Ground state of 4 logarithmic charges on the real line

4 classical unit charges move on the real line, with the pair energy −ln|x − x′|. Each also has the energy U(x) = x²/2, from a harmonic trap. Find the lowest energy E₀, and how close small clusters come to it from below.

Bounds are rounded outwards (lower ones down, upper ones up). Gaps come from the printed bounds.

With the order fixed, every term is convex, so the energy lies above its tangent plane and a stationary point is that sector's minimum. Following Stieltjes, let y = Π(x − x_i). The force on x_i from the other mobile charges is y″/(2y′), and must equal U′ = x. So y″ + (−2x)y′ vanishes at all 4 zeros of y, and is a multiple of y. The leading power fixes the factor as −8.

The operator acts as x² ↦ −4x² + 2, x⁴ ↦ −8x⁴ + 12x². Matching powers from the top, each coefficient is the one before times −3, −1/4, so y is proportional to the Hermite polynomial 4x⁴ − 12x² + 3, with zeros at −1.651, −0.525, 0.525, 1.651.

The energy needs only symmetric functions. The discriminant Π(x_i − x_j)² is 2⁴·3³, while Σx² = 6. So
E₀ = 3 − 2 ln 2 − 1.5 ln 3,
which lies between −0.034213 and −0.034212.

Cluster bounds, for comparison. Averaging over all subsets of m charges, E is 12/(m(m − 1)) times the mean energy of a subset in the weaker field tU, with t = (m − 1)/3. The same equation gives a subset's minimum. The last column is the gap per pair, relative to the unit coupling.
m | t | polynomial | best positions | minimum | factor | lower bound | gap
2 | 1/3 | 2x² − 3 | −1.225, 1.225 | −0.39588 | 6 | −2.376 | 39%
3 | 2/3 | 4x³ − 9x | −1.5, 0, 1.5 | −0.40954 | 2 | −0.820 | 13%